Which of these steps are valid? Checking proposed lower bounds for the ²P energy of Sc¹⁸⁺

In Sc¹⁸⁺, N = 3 electrons move around a fixed nucleus of charge Z = 21. In atomic units their nonrelativistic Hamiltonian is H = Σ h_i + Σ 1/r_ij, with h = −½∇² − Z/r and the second sum over the 3 pairs. We bound E, the lowest energy with total spin S = 1/2, orbital angular momentum L = 1 and even parity, in the continuum and not just in a basis set. H conserves those and the z components of S and L, so we fix them all. States and levels of H always mean those of this sector. Working is shown rounded, but the final bounds have been verified in interval arithmetic from the exact integrals. Bounds on E are rounded outwards, and other bounds may be too. Some working uses unrounded values, so its last digits may not match, and a number printed as zero may only be small.

Shells and pairs
The levels of h are −Z²/2n², which is −220.5 for the K shell (1s) and −55.125 for the L shell (2s and 2p). Call everything orthogonal to them external, or X. There h ≥ −Z²/18 = −24.50. With two K electrons, the remaining one would need l = 1, which has odd parity. The lowest occupation of the shells is KL², with a one-electron energy of −(3/4)Z² = −330.75. Its only ²P term comes from the configuration 1s 2p². Call it Φ. Here are the hydrogenic pair states, with the mean number of pairs that Φ has in each.
pair | number | ⟨r₁₂⟩ | ⟨1/r₁₂⟩
1s2s ¹S | 0 | 0.2938 | 4.868
1s2s ³S | 0 | 0.2982 | 3.947
1s2p ¹P° | 3/2 | 0.2433 | 5.457
1s2p ³P° | 1/2 | 0.2563 | 4.740
2p² ³P | 1 | 0.3438 | 3.445

The upper bound
Summed over the pairs, the repulsion is (3/2)·5.457 + (1/2)·4.740 + 3.445 = 14.00, so the hydrogenic state has the energy −316.75. With Z − q in place of Z in its orbitals, it has −(3/4)(Z² − q²) + 0.6667(Z − q). That is least at q = 0.444, and gives E ≤ −316.89. Hydrogenic orbitals with the separate charges 21 for 1s and 19.7 for 2p give E ≤ −317.18.

A valid lower bound to start from
Bazley's inequality says that 1/r₁₂ ≥ Π(Π r₁₂ Π)⁻¹Π for any projector Π on pair states. For each pair we may choose Π according to where the other electrons are, since that commutes with everything that acts on the pair. Take Π to project on the KL or LL pair states, whichever makes the number of K electrons 1, and Π = 0 if neither does. The resulting Hamiltonian conserves the occupation of the shells. With one K electron, each pair within the K and L shells keeps a repulsion of 1/⟨r₁₂⟩. All other pairs keep nothing.

Φ keeps a repulsion of (3/2)·4.111 + (1/2)·3.902 + 2.909 = 11.03, which gives an energy of −319.72. Each other occupation that occurs in the sector has a floor under its energy.
occupation | one-electron energy ≥ | lowest term | repulsion kept | floor
KLX | −300.12 | 1s 2s ³S | 3.35 | −296.77
KX² | −269.50 | – | 0 | −269.50
Of the remaining occupations that symmetry doesn't rule out, L³ has the lowest floor, −165.38.
So −319.73 ≤ E ≤ −317.18. Here, as exercises, are some proposals for other steps that a proof might take. We set them knowing the answers, and any of them may be wrong on purpose. An operator inequality has to hold in every state, so one test function can refute it, but only an argument can confirm it.

Proposal 1
Keep part of the repulsion in all the other pair states too. With ψ = 2p² ³P, V = 1/r₁₂ and Q = 1 − |ψ⟩⟨ψ|, use V ≥ 2.69|ψ⟩⟨ψ| + 0.2QVQ.
Check: Bazley's loss Δ = 3.445 − 1/0.3438 = 0.536 is a Schur complement: it is what the coupling QVψ costs when all of QVQ is there to resist it. With only 0.8 of QVQ left, the cost is Δ/0.8 = 0.670, and it is reached by f = [1 + c(r₁₂ − ⟨r₁₂⟩)]ψ with c = 1/(0.8⟨r₁₂⟩) = 3.64. So ψ can keep up to 2.775, and the step is valid.

Proposal 2
Bound the repulsion from above by the kinetic energy, so as to control a term of the wrong sign. For triplet pairs such as 1s2p ³P°, use 1/r₁₂ ≤ 0.015(−½∇₁² − ½∇₂²) + 6.2.
Check: In that state the two sides are 4.74 and 10.3. The pair's kinetic energy is that of its centre of mass, which can be as small as we like, plus −∇² in the relative position. A triplet's relative motion has odd angular momentum, at least l = 1. So we need the lowest such level of the hydrogenic operator −0.015∇² − 1/r, which is −1/(16·0.015) = −4.17, to be at least −6.2. The step is valid.

Proposal 3
Use a mean field. Let σ be 1/3 of the spherically averaged density of Φ, and U its potential. Since Coulomb energies are positive, Σ 1/r_ij ≥ Σ U(r_i) − ½∫σU.
Check: The whole density has the classical energy J = 24.4. So in Φ the right side has the mean (2·1/3 − 1/9)J = 13.5, and the left side 14.0. That looks fine. But put one electron at the nucleus, where U = 10.5, and the others far away and far apart. The left side tends to 0, and the right side to 10.5 − 2.71 = 7.79. So the step is false. The positive quantity includes each electron's energy with itself, which is infinite for a point. Onsager's repair spreads each electron over a sphere of radius a, averages U over it, and subtracts N/2a.

Proposal 4
Suppose that an outer electron feels the screening potential 2/(r + 0.036). Make its levels exactly solvable, with 2/(r + 0.036) ≥ 1.6/r − 0.012/r².
Check: Multiplied by r²(r + 0.036), this says that 0.400r² − 0.0456r + 0.000432 ≥ 0. That needs 0.0456 to be at most 2√(0.400·0.000432) = 0.0263. So the step is false. At r = 0.0570 the two sides are 21.5 and 24.4.

Proposal 5
Sharpen Bazley's inequality for the KL and LL pairs of Φ, by letting a pair that leaves its shells attract with strength κ = 5.7. Those pairs now lose Δ = 2.97 of their repulsion, and the parts of ψ/r₁₂ that leave their shells have a total squared norm of σ² = 35.2. The Schur complement cuts the loss to 1/(1/Δ + κ/σ²) = 2.01. Since −296.77 − κ is still high enough, E ≥ −318.76.
Check: The inequality for each pair is right. But a state pays κ once for every pair whose removal leaves the same shells as removing one of those pairs from KL². The lowest floor after paying is that of KLX, which has two such pairs, and falls to −296.77 − 2·5.7 = −308.17. That is still above the claim, so the result is valid, though its reason was incomplete.

Proposal 6
Give both ψ = 1s2p ¹P° and the excited pair ψ′ = 1s3p ¹P° some repulsion, with 1/r₁₂ ≥ 3.84|ψ⟩⟨ψ| + 1.2|ψ′⟩⟨ψ′|.
Check: The mean distances are 0.2433 and 0.5991, whose inverses are 4.11 and 1.67, so each term would be valid alone. But the two states have the same symmetry, and r₁₂ has an element of size 0.0844 between them. The sum is valid exactly if the 2 × 2 matrix of r₁₂ is at most diag(1/3.84, 1/1.2). The diagonal margins are 0.0172 and 0.234, and their geometric mean, 0.0634, has to be at least that element. So the step is false. The second coefficient would have to come down to 1/(0.5991 + 0.0844²/0.0172) = 0.986.

Proposal 7
Carry our bound over to the same term of Co²⁴⁺ by scaling, which gives −319.73·(27/21)² = −528.54.
Check: With lengths in units of 1/Z, H/Z² is a fixed one-electron operator plus 1/Z times the repulsion. So E/Z² can only fall as Z rises, and a lower bound on it carries over to smaller charges only. A trial state for Co²⁴⁺, with the charges 27 for 1s and 25.7 for 2p, has the energy −529.18. So the step is false.